Delsarte–Yudin bounds for 38 particles on the sphere S⁵ with the soft-core repulsion 1/(1 + (r/1.2)³)

N = 38 classical particles lie on the unit sphere in ℝ⁶, and r is the chord between two. The energy E sums 1/(1 + (r/1.2)³) over all 703 pairs, and E₀ is its minimum. Particles may coincide.

Bounds are rounded outwards (lower ones down, upper ones up). Gaps and the slack on the trial come from the printed bounds.

Write 1/(1 + (r/1.2)³) as f(t), with t = x·y = 1 − r²/2. The zonal polynomials of S⁵ are P₁ = t, P₂ = (6t² − 1)/5, P₃ = (8t³ − 3t)/5, P₄ = (80t⁴ − 48t² + 3)/35, P₅ = (24t⁵ − 20t³ + 3t)/7, … By the addition theorem, each structure factor S_k = 1 + (1/19) Σ_pairs P_k(t) is a sum of squares. For h = Σ c_k P_k,
E = 722 c₀ − 19 h(1) + Σ_pairs (f − h) + 19 Σ_(k≥1) c_k S_k,
so E₀ ≥ 722 c₀ − 19 h(1) if h ≤ f and c₁, c₂, … ≥ 0. Numerically f = 0.420 + 0.394 P₁ + 0.205 P₂ + 0.0556 P₃ − 0.0111 P₄ − 0.0248 P₅ − 0.0186 P₆ + … The negative P₄ term rules out h = f.

Linear programs find h, and interval arithmetic proves h ≤ f. The dual optimum (uncertified) gives a particle w partners at each contact point t, and its first negative S_k shows the least degree worth trying next.
degree | t (w) with w ≥ 0.01 | f(t) | lower bound | next S_k ≤ −0.002 (k ≤ 14) | seconds
1 | −0.027 (37) | 0.37 | 260.0 | S₂ = −6.4 | 0.07
2 | −1 (4.9), 0.12 (32.1) | 0.178, 0.425 | 276.18 | S₃ = −6.1 | 0.07
3 | −1 (3.2), 0 (31.7), 1 (2.2) | 0.178, 0.379, 1 | 280.032 | – | 0.06

The best of 300 descents puts the particles on 12 sites, to within r = 0.02: 2 sites holding 4 and 10 sites holding 3. Pairs of sites lie at t = −0.998 (×2), −0.997 (×4), −0.059 (×1), −0.026 (×16), −0.002 (×2), 0.001 (×24), 0.028 (×16), 0.063 (×1). Its S_k start 0.0011, 0.044, 0.12, 9.0, 0.097, 4.8. Its verified energy gives 280.032 ≤ E₀ ≤ 280.282. Random positions average 295.58, so the correlation energy (the amount that the upper bound saves) is 15.30. Relative to the correlation energy, the gap is 133% at degree 1, 27% at 2 and 1.6% at 3.

A short certificate is exactly
h = 0.41416 + 0.3749 P₁ + 0.1746 P₂ + 0.0363 P₃,
with h ≤ f proved on 22 subintervals. It has h(1) = 0.99996 against f(1) = 1, so E₀ ≥ 280.024. Its slack on the trial is 0.258. From unrounded values, the S_k supply 92.6% of that, including S₁ (3.0%), S₂ (57.2%) and S₃ (32.4%). The table shares out the rest, assigning the trial's pairs to the nearest local minimum of f − h.
t | P₁, P₂, P₃ | f | h | pairs | share of slack
−1 | −1, 1, −1 | 0.17763 | 0.17756 | 60 | 1.7%
−0.0001 | −0.0001, −0.2, 6×10⁻⁵ | 0.37921 | 0.37920 | 601 | 5.0%
1 | 1, 1, 1 | 1.00000 | 0.99996 | 42 | 0.7%

The same h gives E₀ ≥ 0.20708N² − 0.49998N for every N.
N | lower | trial's sites × occupancy | upper
36 | 250.37640 | 12×3 | 250.38415
37 | 264.993 | 5×3 + 11×2 | 265.689
38 | 280.024 | 2×4 + 10×3 | 280.282
39 | 295.46 | 3×3 + 15×2 | 296.49
40 | 311.328 | 1×4 + 7×3 + 7×2 + 1×1 | 312.181

Must particles come close? If all pairs have r ≥ r₀, h ≤ f is only needed there, and degree 14 gives E ≥ 280.078 for r₀ = 0.05, E ≥ 280.205 for r₀ = 0.1 and E ≥ 280.627 for r₀ = 0.2. The last exceeds the upper bound, so every ground state has a pair with r < 0.2.